Anticommutation bounds for the XY model on an elongated pentagonal pyramid

With Pauli matrices X, Y, Z on 11 sites, H is the sum of
3XᵢXⱼ − YᵢYⱼ on i–j = 1–2, 1–5, 1–6, 1–11, 2–3, 2–7, 2–11, 3–4, 3–8, 3–11, 4–5, 4–9, 4–11, 5–10, 5–11, 6–7, 6–10, 7–8, 8–9, 9–10
Bound its lowest eigenvalue E₀.

Bounds, including those on the stars' eigenvalues, are rounded outwards (lower ones down, upper ones up). Percentages come from the printed bounds.

The 40 terms alone give E₀ ≥ −20×3 − 20×1 = −80. If strings P anticommute in pairs, (Σ cP)² = Σ c². Split H into such groups, and add up their minima:
  3X₁X₂ − Y₁Y₆ ≥ −√10
  −Y₁Y₂ + 3X₁X₁₁ ≥ −√10
  3X₁X₅ − Y₁Y₁₁ ≥ −√10
  −Y₁Y₅ + 3X₄X₅ ≥ −√10
  3X₁X₆ − Y₆Y₇ ≥ −√10
  3X₂X₃ − Y₃Y₁₁ ≥ −√10
  −Y₂Y₃ + 3X₃X₄ ≥ −√10
  3X₂X₇ − Y₂Y₁₁ ≥ −√10
  −Y₂Y₇ + 3X₂X₁₁ ≥ −√10
  −Y₃Y₄ + 3X₄X₉ ≥ −√10
  3X₃X₈ − Y₈Y₉ ≥ −√10
  −Y₃Y₈ + 3X₇X₈ ≥ −√10
  3X₃X₁₁ − Y₄Y₁₁ ≥ −√10
  −Y₄Y₅ + 3X₄X₁₁ ≥ −√10
  −Y₄Y₉ + 3X₉X₁₀ ≥ −√10
  3X₅X₁₀ − Y₅Y₁₁ ≥ −√10
  −Y₅Y₁₀ + 3X₅X₁₁ ≥ −√10
  3X₆X₇ − Y₆Y₁₀ ≥ −√10
  3X₆X₁₀ − Y₉Y₁₀ ≥ −√10
  −Y₇Y₈ + 3X₈X₉ ≥ −√10
So E₀ ≥ −20×√10 ≥ −63.246.

Or split H into stars, each with half of each of one site's bonds. Their lowest eigenvalues are at least −6.114 for {1…5}, −4.646 for {6…10} and −7.608 for {11}, so E₀ ≥ −61.408.

From above, take a stabilizer state with X₁X₂ = X₁X₅ = X₁X₆ = X₂X₇ = X₂X₁₁ = X₃X₄ = X₃X₈ = X₃X₁₁ = X₄X₉ = X₅X₁₀ = −1. Then X₄X₅ = X₁X₂·X₁X₅·X₂X₁₁·X₃X₄·X₃X₁₁ = −1, X₅X₁₁ = X₁X₂·X₁X₅·X₂X₁₁ = −1, X₆X₇ = X₁X₂·X₁X₆·X₂X₇ = −1, X₆X₁₀ = X₁X₅·X₁X₆·X₅X₁₀ = −1, X₈X₉ = X₃X₄·X₃X₈·X₄X₉ = −1, X₉X₁₀ = X₁X₂·X₁X₅·X₂X₁₁·X₃X₄·X₃X₁₁·X₄X₉·X₅X₁₀ = −1, X₁X₁₁ = X₁X₂·X₂X₁₁ = +1 (frustrated), X₂X₃ = X₂X₁₁·X₃X₁₁ = +1 (frustrated), X₄X₁₁ = X₃X₄·X₃X₁₁ = +1 (frustrated) and X₇X₈ = X₂X₇·X₂X₁₁·X₃X₈·X₃X₁₁ = +1 (frustrated). The other 20 terms average 0, as each anticommutes with one of these (Y₁Y₂ with X₁X₅, Y₁Y₅ with X₁X₂, Y₁Y₆ with X₁X₂, Y₁Y₁₁ with X₁X₂, Y₂Y₃ with X₁X₂, Y₂Y₇ with X₁X₂, Y₂Y₁₁ with X₁X₂, Y₃Y₄ with X₃X₈, …). So E₀ ≤ −16×3 + 4×3 = −36.

A Lanczos vector on 2048 states certifies E₀ ≤ −38.69758. Relative to that upper bound, the groups are 63% off, the stars 59% and the stabilizer state 7.0%. A moment bound minimizes ⟨H⟩ requiring only ⟨O†O⟩ ≥ 0, for O in the span of 1 and:
  the 33 single Paulis (27 moments after symmetry): E₀ ≥ −60.970, 58% off
  the 40 terms, knowing only which anticommute (Lovász): E₀ ≥ −63.246, 63% off
  the terms, with their true products (86 moments): E₀ ≥ −45.854, 18% off
  + all strings on a site or bond (330 moments, 0.5 s): E₀ ≥ −42.595, 10% off
  + products of touching terms (776 moments, 2 s): E₀ ≥ −38.952, 0.66% off
  + products of any two terms (2885 moments, 250 s): E₀ ≥ −38.7050, 0.019% off

Uncertified means of each type of term:
term | Lovász | last relaxation | a ground state
XX | −0.949 | −0.545 | −0.546
YY | 0.316 | 0.300 | 0.298